Is there a gap in a chain of 3 species with biased exchange?

Each site of an infinite chain has the states |0⟩, |1⟩, |2⟩, and H = Σhᵢ, where hᵢ acts on 2 consecutive sites as P₁ + P₂ + (1/4)P₃, with orthogonal projectors on
P₁: |02⟩ − 2|20⟩
P₂: |12⟩ − 2|21⟩
P₃: |22⟩
Bound Δ, the infimum of the positive spectrum over all finite defects and domain walls between zero-energy states.

All bounds are rounded outwards (lower ones down, upper ones up). The percentage after “at least” comes from the printed bounds, and is rounded down.

The moves conserve the counts N(1) and N(2). Up to period 3, the repeating patterns on which no term acts are 0, 1, 01, 001 and 011.

Upper bounds. H maps a finite defect in such patterns only to other shapes and positions of it, and any positive level among these is at least Δ (z is the Bloch phase per step, tried at ±1). A search of hundreds of defects for low levels gave this example:
- …000 2 000… only hops, in steps of 1. On it 5H = 5 − 2z − 2z⁻¹. At z = 1 this is 1/5.

On 3 sites, h₁+h₂ splits the strings on which it acts into connected classes:
002 020 200 (and 3 more with this spectrum): [[1,−2,0], [−2,5,−2], [0,−2,4]]/5, eigenvalues 0, 3/5, 7/5
022 202 220 (and 1 more with this spectrum): [[9,−8,0], [−8,20,−8], [0,−8,21]]/20, characteristic polynomial 400x³ − 1000x² + 661x − 93, eigenvalues 0.192, 0.804, 1.50
222: 1/2

On 4 sites, h₁+h₂+h₃ has these lowest classes:
0022 0202 0220 2002 2020 2200 (and 3 more with this spectrum): [[9,−8,0,0,0,0], [−8,24,−8,−8,0,0], [0,−8,25,0,−8,0], [0,−8,0,20,−8,0], [0,0,−8,−8,36,−8], [0,0,0,0,−8,21]]/20, characteristic polynomial (100x² − 325x + 218)(400x⁴ − 1400x³ + 1597x² − 658x + 73), eigenvalues 0.173, 0.573, (65 − √737)/40, 1.14, …
0222 2022 2202 2220 (and 1 more with this spectrum): [[14,−8,0,0], [−8,25,−8,0], [0,−8,25,−8], [0,0,−8,26]]/20, characteristic polynomial 1600x⁴ − 7200x³ + 11188x² − 6976x + 1443, eigenvalues 0.423, 0.823, 1.39, 1.87

Lower bounds. Let εₘ be the least nonzero level of m consecutive terms with open ends. Terms more than 1 apart commute, so their products are ≥ 0, and ‖h‖ ≤ 1. Squaring the block and adding its translates, as Knabe did, then gives Δ ≥ (mεₘ − 1)/(m − 1). Gosset and Mozgunov's weights j(m + 1 − j) on the terms give (ε₇ − 1/12) at m = 7. A semidefinite program also finds a γ for which H² − γH splits into positive m-term pieces and positive distant products, so Δ ≥ γ.
m | largest matrix | εₘ ≥ | in the class of | Knabe | Gosset–Mozgunov | unknowns in the program | γ | seconds
2 | 3 | 0.1923 | 022 | none | none | 3 | 0.199999 | 0.02
3 | 6 | 0.1733 | 0022 | none | none | – | not run | <0.01
4 | 10 | 0.1657 | 00022 | none | none | – | not run | <0.01
5 | 20 | 0.1623 | 000022 | none | 0.0212 | – | not run | 0.01
6 | 35 | 0.1607 | 0000022 | none | 0.0555 | – | not run | 0.02
7 | 70 | 0.1599 | 00000022 | 0.0198 | 0.0765 | – | not run | 0.08

A short certificate, checked exactly, is M = {h₁,h₂} + ΣᵢΣ_P aᵢ(P) g(P) Pᵢ ≥ 0, where h = Σg(P) P:
projector | g | a₁, a₂ | g − Σa
P₁, P₂ | 1 | 2/5, 2/5 | 1/5
P₃ | 1/4 | −1/2, 11/20 | 1/5
The anticommutators have total weight 1 at distance 1, as in H², and farther terms commute and have products ≥ 0. So the translates of M add up to at most H² − (1/5)H, and Δ ≥ 1/5. On each class of connected states on which a term acts, M is
002 020 200 (and 3 more with this spectrum): [[2,−6,4], [−6,18,−12], [4,−12,8]]/25, eigenvalues 0 (×2), 28/25
022 202 220 (and 1 more with this spectrum): [[127,−136,64], [−136,288,−232], [64,−232,238]]/400, eigenvalues 0.0148, 0.252, 1.37
222: 11/80

The certificate meets the defect's level, so Δ = 1/5 exactly. The level ε₇ ≤ 0.1600, with <1, 1, 2, 4, 8, 19, 66% of its energy on successive terms (averaged over its degenerate states), lies at least 20% below Δ: the ends put it inside the bulk gap.